From DQ towards DQG, one inequality at a time: glyoxylic acid (C₂H₂O₃), (8e, 8o)

The model geometry is planar Cs, with these bond lengths in Å: C1–O1 1.32; C1–O2 1.20; C1–C2 1.53; C2–O3 1.19; O1–H1 0.97; C2–H2 1.10. Angles: O1–C1–C2 113°, O2–C1–C2 123°, O3–C2–C1 125°, H2–C2–C1 112°, H1–O1–C1 112°. Dihedrals: O1–C1–C2–O3 0°, H1–O1–C1–C2 180°. H is the Coulomb Hamiltonian of 8 electrons in the 8 natural orbitals of a ¹A′ CASSCF/def2-SVP solution, with 15 inner orbitals (14 a′, 1 a″) kept full. This finite model is defined by its integrals in double precision, and its lower bounds say nothing about the continuum.

Orbitals (Cs labels; main atomic weights):
1 (a′): σ(C2–O3); O3 2p 58%, C2 2p 25%
2 (a′): σ(O1–H1); O1 2p 59%, H1 1s 27%
3 (a″): π(C1–O2, C1–C2); O2 2p 46%, C1 2p 22%, C2 2p 14%
4 (a″): π(C2–O3); O3 2p 49%, C2 2p 24%
5 (a″): π*(C1–O2, C2–O3); C2 2p 33%, O3 2p 26%, C1 2p 19%
6 (a″): π*(C–O, C–C); C1 2p 38%, C2 2p 26%, O2 2p 15%
7 (a′): σ*(O1–H1); H1 1s 49%, O1 2p 18%
8 (a′): σ*(C2–O3); C2 2p 23%, C2 2s 18%, O3 2p 17%, non-valence 11%

The determinant Φ with occupations |22220000⟩ lies at −301.2434 hartree. E is H's lowest singlet eigenvalue, in millihartree (mEh) from there, and −E will be called the correlation energy. Starting from the DQ lower bound, how much does each short violated inequality of type G buy?

Energy bounds are rounded outwards (lower ones down, upper ones up). The gaps and percentages that follow come from the printed numbers.

⟨H⟩ is linear in the one- and two-electron density matrices (the moments), so its minimum under conditions that every state obeys is a lower bound, here certified in interval arithmetic. The minimizing moments are called the optimum. With annihilators a, occupations n = a†a and their total N, ⟨B†B⟩ ≥ 0 for any linear combination B of monomials aa (D), a†a† (Q) or a†a (G). The moments are spin-invariant, and obey the sum rules ⟨X(N − 8)⟩ = ⟨XS_z⟩ = 0 for X = 1 or a†a.

Full CI (900 ¹A′ functions) gives a state Ψ with the leading weights |22220000⟩ 0.919, |22111100⟩ 0.020, |22202000⟩ 0.015, |22022000⟩ 0.0076, |20220020⟩ 0.0051, |22020200⟩ 0.0048 and occupations 1.981, 1.981, 1.942, 1.929, 0.080, 0.049, 0.019, 0.019. Ψ proves E ≤ −125.52 and is numerically exact, so a lower bound's gap to that is its own slack. DQ gives E ≥ −936.3, a gap of 646% of the correlation energy, and DQG gives E ≥ −128.35 (2.3%, in 0.3 s). Each step below finds a few monomials that expose a violation in the last optimum, imposes the condition on all their combinations (a small block of its matrix), and minimizes again. Progress is given as a share of the way from DQ to DQG. Moments are uncertified, and those of the DQ optimum include the occupations 1.000, 1.000, 1.000, 1.000, 1.000, 1.000, 1.000, 1.000.

Step 1. The optimum violates G on orbitals 7 [σ*(O1–H1)] and 8 [σ*(C2–O3)]. Take B₁ = a†₈↓a₇↓ and B₂ = a†₇↑a₈↑.
rounded mean of | Ψ | DQ
B₁†B₁ = n₇↓(1−n₈↓) = n₇↓ − n₇↓n₈↓ | 0.009 | −0.109
B₂†B₂ = (1−n₇↑)n₈↑ = n₈↑ − n₇↑n₈↑ | 0.009 | −0.109
B₁†B₂ = a†₇↓a₈↓a†₇↑a₈↑ = a†₇↑a†₇↓a₈↓a₈↑ | 0.002 | −0.314
The last column's −0.109 for B₁ is already impossible, and the cross term makes it worse. For B = B₁ + B₂, ⟨B†B⟩ = −0.109 − 0.109 − 2×0.314 = −0.846, against 0.022 in Ψ. Then E ≥ −934.3, up by 2.0, and 0.2% of the way.

Step 2. The optimum violates G on orbitals 1 [σ(C2–O3)], 2 [σ(O1–H1)] and 8 [σ*(C2–O3)]. Take B₁ = a†₂↑a₁↓ and B₂ = a†₂↑a₈↓.
rounded mean of | Ψ | after step 1
B₁†B₁ = n₁↓(1−n₂↑) = n₁↓ − n₁↓n₂↑ | 0.009 | 0.105
B₂†B₂ = (1−n₂↑)n₈↓ = n₈↓ − n₂↑n₈↓ | 0.002 | −0.112
B₁†B₂ = (1 − n₂↑)a†₁↓a₈↓ | 0.000 | −0.487
The last column's −0.112 for B₂ is already impossible, and the cross term makes it worse. For B = B₁ + B₂, ⟨B†B⟩ = 0.105 − 0.112 − 2×0.487 = −0.981, against 0.011 in Ψ. Then E ≥ −928.7, up by 5.6, and 0.9% of the way.

Step 3. The optimum violates G on orbitals 2 [σ(O1–H1)], 4 [π(C2–O3)] and 5 [π*(C1–O2, C2–O3)]. Take B₁ = a†₂↑a₄↓ and B₂ = a†₂↑a₅↓.
rounded mean of | Ψ | after step 2
B₁†B₁ = (1−n₂↑)n₄↓ = n₄↓ − n₂↑n₄↓ | 0.009 | 0.094
B₂†B₂ = (1−n₂↑)n₅↓ = n₅↓ − n₂↑n₅↓ | 0.001 | −0.022
B₁†B₂ = (1 − n₂↑)a†₄↓a₅↓ | 0.000 | −0.460
The last column's −0.022 for B₂ is already impossible, and the cross term makes it worse. For B = B₁ + B₂, ⟨B†B⟩ = 0.094 − 0.022 − 2×0.460 = −0.848, against 0.010 in Ψ. Then E ≥ −928.5, up by 0.2, and 1.0% of the way.

Step 4. The optimum violates G on orbitals 1 [σ(C2–O3)] and 7 [σ*(O1–H1)]. Take B₁ = a†₇↑a₇↓ and B₂ = a†₁↑a₇↓.
rounded mean of | Ψ | after step 3
B₁†B₁ = (1−n₇↑)n₇↓ = n₇↓ − n₇↑n₇↓ | 0.003 | 0.178
B₂†B₂ = (1−n₁↑)n₇↓ = n₇↓ − n₁↑n₇↓ | 0.001 | −0.089
B₁†B₂ = −n₇↓a†₁↑a₇↑ | 0.000 | 0.412
The last column's −0.089 for B₂ is already impossible, and the cross term makes it worse. For B = B₁ − B₂, ⟨B†B⟩ = 0.178 − 0.089 − 2×0.412 = −0.735, against 0.004 in Ψ. Then E ≥ −915.6, up by 12.9, and 2.6% of the way.

Step 5. The optimum violates G on orbitals 4 [π(C2–O3)], 5 [π*(C1–O2, C2–O3)] and 6 [π*(C–O, C–C)]. Take B₁ = a†₅↑a₆↑ and B₂ = a†₄↑a₆↑.
rounded mean of | Ψ | after step 4
B₁†B₁ = (1−n₅↑)n₆↑ = n₆↑ − n₅↑n₆↑ | 0.023 | 0.123
B₂†B₂ = (1−n₄↑)n₆↑ = n₆↑ − n₄↑n₆↑ | 0.012 | 0.073
B₁†B₂ = −n₆↑a†₄↑a₅↑ | 0.000 | 0.401
In the last column the cross term's size exceeds the Cauchy–Schwarz limit √(0.123×0.073) = 0.095. For B = B₁ − B₂, ⟨B†B⟩ = 0.123 + 0.073 − 2×0.401 = −0.606, against 0.035 in Ψ. Then E ≥ −912.7, up by 2.9, and 2.9% of the way.

Step 6. The optimum violates G on orbitals 3 [π(C1–O2, C1–C2)], 4 [π(C2–O3)] and 5 [π*(C1–O2, C2–O3)]. Take B₁ = a†₃↑a₅↑ and B₂ = a†₃↑a₄↑.
rounded mean of | Ψ | after step 5
B₁†B₁ = (1−n₃↑)n₅↑ = n₅↑ − n₃↑n₅↑ | 0.017 | 0.152
B₂†B₂ = (1−n₃↑)n₄↑ = n₄↑ − n₃↑n₄↑ | 0.028 | −0.140
B₁†B₂ = (1 − n₃↑)a†₅↑a₄↑ | 0.000 | 0.472
The last column's −0.140 for B₂ is already impossible, and the cross term makes it worse. For B = B₁ − B₂, ⟨B†B⟩ = 0.152 − 0.140 − 2×0.472 = −0.932, against 0.045 in Ψ. Then E ≥ −904.0, up by 8.7, and 4.0% of the way.

Step 7. The optimum violates G on orbitals 4 [π(C2–O3)], 5 [π*(C1–O2, C2–O3)] and 6 [π*(C–O, C–C)]. Take B₁ = a†₄↑a₆↓ and B₂ = a†₄↑a₅↓.
rounded mean of | Ψ | after step 6
B₁†B₁ = (1−n₄↑)n₆↓ = n₆↓ − n₄↑n₆↓ | 0.010 | 0.183
B₂†B₂ = (1−n₄↑)n₅↓ = n₅↓ − n₄↑n₅↓ | 0.022 | 0.065
B₁†B₂ = (1 − n₄↑)a†₆↓a₅↓ | 0.005 | 0.329
In the last column the cross term's size exceeds the Cauchy–Schwarz limit √(0.183×0.065) = 0.109. For B = B₁ − B₂, ⟨B†B⟩ = 0.183 + 0.065 − 2×0.329 = −0.410, against 0.022 in Ψ. Then E ≥ −902.4, up by 1.6, and 4.2% of the way.

Step 8. The optimum violates G on orbitals 3 [π(C1–O2, C1–C2)] and 4 [π(C2–O3)]. Take B₁ = a†₄↓a₃↓ and B₂ = a†₃↑a₄↑.
rounded mean of | Ψ | after step 7
B₁†B₁ = n₃↓(1−n₄↓) = n₃↓ − n₃↓n₄↓ | 0.035 | 0.136
B₂†B₂ = (1−n₃↑)n₄↑ = n₄↑ − n₃↑n₄↑ | 0.028 | 0.136
B₁†B₂ = a†₃↓a₄↓a†₃↑a₄↑ = a†₃↑a†₃↓a₄↓a₄↑ | 0.012 | −0.346
In the last column the cross term's size exceeds the Cauchy–Schwarz limit √(0.136×0.136) = 0.136. For B = B₁ + B₂, ⟨B†B⟩ = 0.136 + 0.136 − 2×0.346 = −0.420, against 0.087 in Ψ. Then E ≥ −899.5, up by 2.9, and 4.6% of the way.

Step 9. The optimum violates G on orbitals 2 [σ(O1–H1)], 4 [π(C2–O3)] and 6 [π*(C–O, C–C)]. Take B₁ = a†₂↑a₄↓ and B₂ = a†₂↑a₆↓.
rounded mean of | Ψ | after step 8
B₁†B₁ = (1−n₂↑)n₄↓ = n₄↓ − n₂↑n₄↓ | 0.009 | 0.121
B₂†B₂ = (1−n₂↑)n₆↓ = n₆↓ − n₂↑n₆↓ | 0.000 | 0.083
B₁†B₂ = (1 − n₂↑)a†₄↓a₆↓ | 0.000 | −0.337
In the last column the cross term's size exceeds the Cauchy–Schwarz limit √(0.121×0.083) = 0.100. For B = B₁ + B₂, ⟨B†B⟩ = 0.121 + 0.083 − 2×0.337 = −0.470, against 0.009 in Ψ. Then E ≥ −899.3, up by 0.2, and 4.6% of the way.

Step 10. The optimum violates G on orbitals 1 [σ(C2–O3)], 2 [σ(O1–H1)], 7 [σ*(O1–H1)] and 8 [σ*(C2–O3)]. Take B₁ = a†₂↑a₁↑, B₂ = a†₇↓a₈↓ and B₃ = a†₂↑a₈↑.
rounded mean of | Ψ | after step 9
B₁†B₁ = n₁↑(1−n₂↑) = n₁↑ − n₁↑n₂↑ | 0.009 | 0.244
B₂†B₂ = (1−n₇↓)n₈↓ = n₈↓ − n₇↓n₈↓ | 0.009 | 0.196
B₃†B₃ = (1−n₂↑)n₈↑ = n₈↑ − n₂↑n₈↑ | 0.002 | 0.188
B₁†B₂ = a†₁↑a₂↑a†₇↓a₈↓ = a†₁↑a†₇↓a₈↓a₂↑ | 0.001 | −0.340
B₁†B₃ = (1 − n₂↑)a†₁↑a₈↑ | 0.000 | −0.282
B₂†B₃ = a†₈↓a₇↓a†₂↑a₈↑ = −a†₂↑a†₈↓a₈↑a₇↓ | 0.000 | −0.307
For B = B₁ + B₂ + B₃, the last column gives ⟨B†B⟩ = 0.244 + 0.196 + 0.188 − 2×0.340 − 2×0.282 − 2×0.307 = −1.230, against 0.022 in Ψ. Then E ≥ −895.5, up by 3.8, and 5.0% of the way.

Some later steps, taken in the same way:
step | type | the block's lowest eigenvalue | E ≥ | of the way | gap over −E
15 | G | −0.20 | −884.8 | 6.4% | 605%
20 | G | −0.19 | −876.9 | 7.4% | 599%
30 | G | −0.27 | −840.5 | 12% | 570%
40 | G | −0.22 | −803.2 | 16% | 540%

At step 10, withdrawing the block of step 1, 2, 3, 4, 5, 6, 7, 8, 9 or 10 would cost 10.5, 20.1, 0.1, 6.0, 13.1, 4.5, 3.8, 2.1, 0.1 or 3.8 mEh. After step 40, the whole matrix still has an eigenvalue of −3.0 in G.